The critical coupling of a confined well on the half-line

(a) A particle on the half-line is kept in 0 < x < 1, with ψ(0) = 0 and ψ = 0 at x = 1. It has H = p² − λv, with ħ = 1 and v = 1/x + 1. Enclose the coupling λ₁ above which it has a negative level.
(b) As in (a), with v = 1/x + 2.
(c) As in (a), with v = 1/x + 3.

Bounds are rounded outwards (lower ones down, upper ones up), and β is rounded up. Gaps and percentages come from the rounded numbers as printed.

(a) Writing ψ = xf(x) makes f a radial function in 3 dimensions, with ∇²f = f″ + 2f′/x and weight x². The wall sets f(1) = 0. Let G invert f ↦ −∇²f; here Gxⁿ = (1 − xⁿ⁺²)/((n + 2)(n + 3)). Then 1/λ₁ is the top eigenvalue of the positive Birman–Schwinger operator K = Gv. The trace of K is (Gv)(0) = 1/2 + 1/6 = 2/3, so λ₁ ≥ 3/2 = 1.5.

For f > 0 and g = Kf, −∇²g = vf, so Barta's inequality and the Rayleigh quotient of g give inf f/g ≤ λ₁ ≤ ∫vfg/∫vg². Integrals use ∫xⁿ = 1/(n + 3) with the weight.

With f = 1, vf = 1/x + 1 and g = (1/6)h, where h = 4 − 3x − x².
  (1 − x)(4 + x)(f/g − 3/2) = 9x/2 + 3x²/2 ≥ 0
  ∫vfh = 2 + 1/3 − 1 − 1/5 = 17/15
  ∫vh² = 8 − 8/3 − 23/4 + 7/5 + 7/6 + 1/7 = 321/140
So λ₁ ≥ 3/2 = 1.5 and λ₁ ≤ 6·(17/15)/(321/140) = 952/321 < 2.966.

With f = 4 − 3x − x², vf = 4/x + 1 − 4x − x² and g = (1/60)h, where h = 107 − 120x − 10x² + 20x³ + 3x⁴.
  (107 − 13x − 23x² − 3x³)(f/g − 11/5) = 23/5 + 443x/5 + 253x²/5 + 33x³/5 ≥ 0
  ∫vfh = 214 − 373/3 − 147 + 443/5 + 32 − 67/7 − 4 − 1/3 = 5183/105
  ∫vh² = 11449/2 − 14231/3 − 3355 + 3788 + 437 − 5178/7 − 195/2 + 460/9 + 129/10 + 9/11 = 7473647/6930
So λ₁ ≥ 11/5 = 2.2 and λ₁ ≤ 60·(5183/105)/(7473647/6930) < 2.747.

By the trace, K's other eigenvalues are at most 2/3 − 7473647/20524680 ≤ 0.31 = β. This f has ∫vf² = 8 − 8/3 − 23/4 + 7/5 + 7/6 + 1/7 = 321/140, and Temple's inequality for K gives λ₁ ≥ (∫vfg − β∫vf²)/(∫vg² − β∫vfg) = (5183/6300 − 0.31·(321/140))/(7473647/24948000 − 0.31·(5183/6300)) > 2.513.

So 2.513 ≤ λ₁ ≤ 2.747, a gap of 8.6% of λ₁ itself. Numerically (uncertified) λ₁ ≈ 2.7312. On the same scale the lower bounds 1.500, 1.500, 2.200 and 2.513 miss it by 45%, 45%, 19% and 8.0%, and the upper bounds 2.966 and 2.747 by 8.6% and 0.58%.

(b) The trace of K is (Gv)(0) = 1/2 + 1/3 = 5/6, so λ₁ ≥ 6/5 = 1.2.

With f = 1, vf = 1/x + 2 and g = (1/6)h, where h = 5 − 3x − 2x².
  (1 − x)(5 + 2x)(f/g − 6/5) = 18x/5 + 12x²/5 ≥ 0
  ∫vfh = 5/2 + 7/3 − 2 − 4/5 = 61/30
  ∫vh² = 25/2 + 20/3 − 71/4 − 2 + 14/3 + 8/7 = 439/84
So λ₁ ≥ 6/5 = 1.2 and λ₁ ≤ 6·(61/30)/(439/84) = 5124/2195 < 2.335.

With f = 5 − 3x − 2x², vf = 5/x + 7 − 8x − 4x² and g = (1/30)h, where h = 84 − 75x − 35x² + 20x³ + 6x⁴.
  (84 + 9x − 26x² − 6x³)(f/g − 25/14) = 615x/14 + 325x²/7 + 75x³/7 ≥ 0
  ∫vfh = 210 + 71 − 343 + 119/5 + 125 + 22/7 − 16 − 8/3 = 7484/105
  ∫vh² = 3528 + 504 − 25455/4 + 1620 + 16453/6 − 3834/7 − 1155/2 + 200/9 + 258/5 + 72/11 = 13660001/13860
So λ₁ ≥ 25/14 > 1.785 and λ₁ ≤ 30·(7484/105)/(13660001/13860) < 2.170.

By the trace, K's other eigenvalues are at most 5/6 − 13660001/29636640 ≤ 0.38 = β. This f has ∫vf² = 25/2 + 20/3 − 71/4 − 2 + 14/3 + 8/7 = 439/84, and Temple's inequality for K gives λ₁ ≥ (∫vfg − β∫vf²)/(∫vg² − β∫vfg) = (3742/1575 − 0.38·(439/84))/(13660001/12474000 − 0.38·(3742/1575)) > 2.028.

So 2.028 ≤ λ₁ ≤ 2.170, a gap of 6.6% of λ₁ itself. Numerically (uncertified) λ₁ ≈ 2.1588. On the same scale the lower bounds 1.200, 1.200, 1.785 and 2.028 miss it by 44%, 44%, 17% and 6.1%, and the upper bounds 2.335 and 2.170 by 8.2% and 0.52%.

(c) The trace of K is (Gv)(0) = 1/2 + 1/2 = 1, so λ₁ ≥ 1.

With f = 1, vf = 1/x + 3 and g = (1/2)h, where h = 2 − x − x².
  (1 − x)(2 + x)(f/g − 1) = x + x² ≥ 0
  ∫vfh = 1 + 5/3 − 1 − 3/5 = 16/15
  ∫vh² = 2 + 8/3 − 15/4 − 7/5 + 7/6 + 3/7 = 467/420
So λ₁ ≥ 1 and λ₁ ≤ 2·(16/15)/(467/420) = 896/467 < 1.919.

With f = 2 − x − x², vf = 2/x + 5 − 4x − 3x² and g = (1/60)h, where h = 81 − 60x − 50x² + 20x³ + 9x⁴.
  (3 + x)(27 − 2x − 9x²)(f/g − 40/27) = 260x/9 + 1160x²/27 + 40x³/3 ≥ 0
  ∫vfh = 81 + 95 − 181 − 213/5 + 83 + 115/7 − 12 − 3 = 1289/35
  ∫vh² = 6561/2 + 3321 − 8415 − 852 + 14639/3 + 1594/7 − 2435/2 − 380/3 + 1161/10 + 243/11 = 951647/770
So λ₁ ≥ 40/27 > 1.481 and λ₁ ≤ 60·(1289/35)/(951647/770) < 1.788.

By the trace, K's other eigenvalues are at most 1 − 951647/1701480 ≤ 0.45 = β. This f has ∫vf² = 2 + 8/3 − 15/4 − 7/5 + 7/6 + 3/7 = 467/420, and Temple's inequality for K gives λ₁ ≥ (∫vfg − β∫vf²)/(∫vg² − β∫vfg) = (1289/2100 − 0.45·(467/420))/(951647/2772000 − 0.45·(1289/2100)) > 1.690.

So 1.690 ≤ λ₁ ≤ 1.788, a gap of 5.5% of λ₁ itself. Numerically (uncertified) λ₁ ≈ 1.7797. On the same scale the lower bounds 1.000, 1.000, 1.481 and 1.690 miss it by 44%, 44%, 17% and 5.0%, and the upper bounds 1.919 and 1.788 by 7.8% and 0.47%.